Lowest level of a quantum-well structure with 500 meV barriers

In this cross-section the outer rectangles reach to infinity. The inner columns are 6, 6 and 3 nm wide, and the inner rows, from the top, 4 and 4 nm high.

  1    2   [3]   4    5
 [6]  [7]  [8]  [9]  10
 11  [12] [13] [14] [15]
 16   17   18   19   20

Brackets mark the well material, with V = 0 and effective mass m = 0.04. Elsewhere V = 500 meV and m = 0.08. Bound the lowest level E of −∇·c∇ + V in the plane, where c = (38.1/m) meV·nm², and its binding energy below the continuum of the quantum wells. Then bound the probabilities of some well-occupied rectangles.

Bounds, including those on the binding energy and probabilities, are rounded outwards (lower ones down, upper ones up). Gaps, binding energies and the probabilities' ranges come from the printed bounds.

In meV and nm, c = 952.5 in the well and 476.3 outside. Motion along any one column or row costs at least that line's one-dimensional lowest level ε.

line | well widths | ε ≥
column 1, 6, 11, 16 | 4 nm | 156
column 2, 7, 12, 17 | 8 nm | 67.1
column 3, 8, 13, 18 | unbounded | 0
column 4, 9, 14, 19 | 8 nm | 67.1
column 5, 10, 15, 20 | 4 nm | 156
row 1, 2, 3, 4, 5 | 6 nm | 97.8
row 6, 7, 8, 9, 10 | unbounded | 0
row 11, 12, 13, 14, 15 | unbounded | 0
row 16, 17, 18, 19, 20 | no well | 500

The outermost lines put the continuum's edge between 97.868 and 97.869. With ε as the potential along the other axis, and the smaller c throughout, the adiabatic bound is E ≥ 34.6 by columns and 36.4 by rows. Hard walls around a 15×8 nm rectangle give E ≤ 952.5×289π²/14400 ≤ 188.7, too high to show binding.

Hersch's method gives each shared border its own number p, and adds p∫ψ² over that border to the energy on one side and −p∫ψ² on the other, which changes nothing in total. Each rectangle then separates into intervals with these Robin coefficients at their ends (c∂ψ/∂n + pψ = 0), and E is at least the lowest rectangle's level. The table gives each interval's two coefficients and its ground state, with rounded constants and coordinates measured within the rectangle, and adds up the exact levels, each rounded down.

rectangle | x ends: ground state | y ends: ground state | level ≥
1 | (open, −5): exp(0.0105x) | (−450, open): exp(−0.945y) | 500 − 0.1 − 425.2 = 74.7
2 | (5, −335): cosh(0.704x + 0.015) | (−300, open): exp(−0.630y) | 500 − 235.9 − 189.0 = 75.1
3 | (335, 400): cos(0.302x − 0.86) | (−120, open): exp(−0.126y) | 86.6 − 15.2 = 71.4
4 | (−400, 355): cosh(0.841(3−x) + 1.4) | (−210, open): exp(−0.441y) | 500 − 336.5 − 92.6 = 70.9
5 | (−355, open): exp(−0.745x) | (−275, open): exp(−0.577y) | 500 − 264.7 − 158.8 = 76.5
6 | (open, −245): exp(0.257x) | (250, 450): cos(0.377y − 0.61) | −63.1 + 135.0 = 71.9
7 | (245, −80): sin(0.0733x + 0.28) | (45, 300): cos(0.263y − 0.18) | 5.1 + 65.9 = 71.0
8 | (80, 140): cos(0.184x − 0.43) | (50, 120): cos(0.203y − 0.25) | 32.1 + 39.0 = 71.1
9 | (−140, 400): sin(0.151(3−x) + 0.35) | (30, 210): cos(0.227y − 0.14) | 21.8 + 49.1 = 70.9
10 | (−400, open): exp(−0.840x) | (−205, 275): sinh(0.426(4−y) + 0.95) | 500 − 336.0 − 86.6 = 77.4
11 | (open, −375): exp(0.787x) | (235, −250): cosh(0.525y + 1.7) | 500 − 295.3 − 131.5 = 73.2
12 | (375, −50): sin(0.145x + 0.35) | (460, −45): sin(0.231y + 0.45) | 20.0 + 50.7 = 70.7
13 | (50, 100): cos(0.154x − 0.33) | (455, −50): sin(0.225y + 0.44) | 22.6 + 48.3 = 70.9
14 | (−100, 225): sin(0.129(3−x) + 0.50) | (455, −30): sin(0.243y + 0.47) | 15.9 + 56.1 = 72.0
15 | (−225, open): exp(−0.236x) | (440, 205): cos(0.361y − 0.91) | −53.2 + 124.2 = 71.0
16 | (open, −385): exp(0.808x) | (open, −235): exp(0.493y) | 500 − 311.3 − 116.0 = 72.7
17 | (385, −15): sin(0.196x + 0.24) | (open, −460): exp(0.966y) | 500 + 18.2 − 444.4 = 73.8
18 | (15, 45): cos(0.138x − 0.22) | (open, −455): exp(0.955y) | 500 + 9.0 − 434.7 = 74.3
19 | (−45, 90): sin(0.112(3−x) + 0.53) | (open, −455): exp(0.955y) | 500 + 5.9 − 434.7 = 71.2
20 | (−90, open): exp(−0.189x) | (open, −440): exp(0.924y) | 500 − 17.1 − 406.6 = 76.3

Hence E ≥ 70.7, set by rectangle 12. Subdividing tightens this. Each row below uses the optimal p on its grid for the lower bound, and Rayleigh–Ritz with piecewise biquadratic functions for the upper one. Those end in exponential tails.

parts per inner side | per open side | numbers p | lower | upper | gap/binding | time
1 | 1 | 31 | 71.35 | 81.66 | 44% | 6 ms
2 | 2 | 142 | 73.77 | 75.07 | 5.6% | 20 ms
4 | 4 | 604 | 74.33 | 74.67 | 1.5% | 50 ms
8 | 8 | 2488 | 74.537 | 74.620 | 0.36% | 0.3 s
16 | 17 | 10676 | 74.594 | 74.616 | 0.095% | 3.4 s

It binds by 23.252 to 23.275 meV (the table divides by the first), where the adiabatic bound allows 61.5 and the certificate 27.2.

Add a potential ±v where the ground state has probability P. As a trial state it gives E(±v) ≤ E ± vP, so with E ≤ 74.616, Hersch's lower bounds on E(+v) and E(−v) confine P.

place | v | E(+v) ≥ | E(−v) ≥ | proved range of P | best trial state
8 | 5 | 75.887 | 73.157 | 25.4% to 29.2% | 27.3%
13 | 5 | 75.425 | 73.620 | 16.1% to 20.0% | 18.1%
3 | 5 | 75.331 | 73.654 | 14.3% to 19.3% | 16.7%
7 | 5 | 75.143 | 73.904 | 10.5% to 14.3% | 12.4%
the barrier | 5 | 74.758 | 74.314 | 2.8% to 6.1% | 4.5%